Proving the ground-state spin of a linear bridge between formally t₂g⁴ and t₂g⁵ ions as the crystal field varies

The cluster has eight orbitals and 13 electrons, with model parameters in eV:
- ions A and B: orbitals xz, yz and xy at ε = −8, with xz raised by 1; U = 3, J = 0.5
- ligand L: orbitals x and y at ε = −8; U = 4, J = 0.8
Each atom has Σ εᵢnᵢ + U Σ nᵢ↑nᵢ↓, plus Kanamori's (U − 5J/2)nᵢnⱼ − 2J Sᵢ·Sⱼ + J(c†ᵢ↑c†ᵢ↓cⱼ↓cⱼ↑ + h.c.) for each pair of its orbitals. The hopping −t Σσ (c†ᵢσ cⱼσ + h.c.) has t = 0.6 for A(xz)–L(x), A(yz)–L(y), B(xz)–L(x) and B(yz)–L(y).

Let H(λ) be this Hamiltonian with λ eV added to the levels of A(xz) and B(xz). E(S) is the finite model's lowest energy with 13 electrons and total spin S. Which spin is lowest at each point of 0 ≤ λ ≤ 1?

Lower bounds are rounded down, intervals where the spin is proved are rounded inwards, and those that contain a crossing outwards. Percentages come from the printed intervals.

Values on a grid prove nothing in between, but each E is a minimum of functions linear in λ, and so is concave. It therefore lies above the chord through any two lower bounds, between their points, and below the straight line ⟨H(λ)⟩ of any one trial state, whose slope is that state's occupation of the raised orbitals. The lower bounds below come from verified Cholesky factorizations (the numbers of multiplets are 168 for S = 1/2 and 56 for S = 3/2; 0.1 s in all), and the lines from the lowest state at each point, rounded upwards.

λ | E(1/2) ≥ | line above E(1/2) | E(3/2) ≥ | line above E(3/2)
0 | −55.3516 | −55.3515 + 2.1181λ | −55.3790 | −55.3789 + 2.0837λ
0.2 | −54.9349 | −55.2322 + 1.4871λ | −54.9633 | −55.3779 + 2.0735λ
0.245 | −54.8683 | −55.2298 + 1.4761λ | −54.8700 | −55.3774 + 2.0714λ
1 | −53.8178 | −55.1324 + 1.3148λ | −53.3165 | −55.363 + 2.0466λ

The lines above E(3/2) from λ = 0 and 0.2 meet at λ ≈ 0.09804, at a height of −55.1746. The rival chord, under E(1/2), is at −55.1473 there and clears both ends too, so S = 3/2 on that whole interval. The points were chosen one at a time, each near the middle of a long stretch that was still open. Using every interval's chords and the lines from its two ends, they decide this much:

point added | proved | share of the range left open
0 and 1 | S = 3/2 on (0, 0.04); S = 1/2 on (0.33, 1) | 29%
0.2 | S = 3/2 on (0, 0.241); S = 1/2 on (0.25, 1) | 0.90%
0.245 | S = 3/2 on (0, 0.2473); S = 1/2 on (0.2482, 1) | 0.090%

The quartet and the doublet cross somewhere in 0.2473 ≤ λ ≤ 0.2482. At λ = 0.245 their lines' slopes are 2.0714 and 1.4761, so raising λ favours the doublet.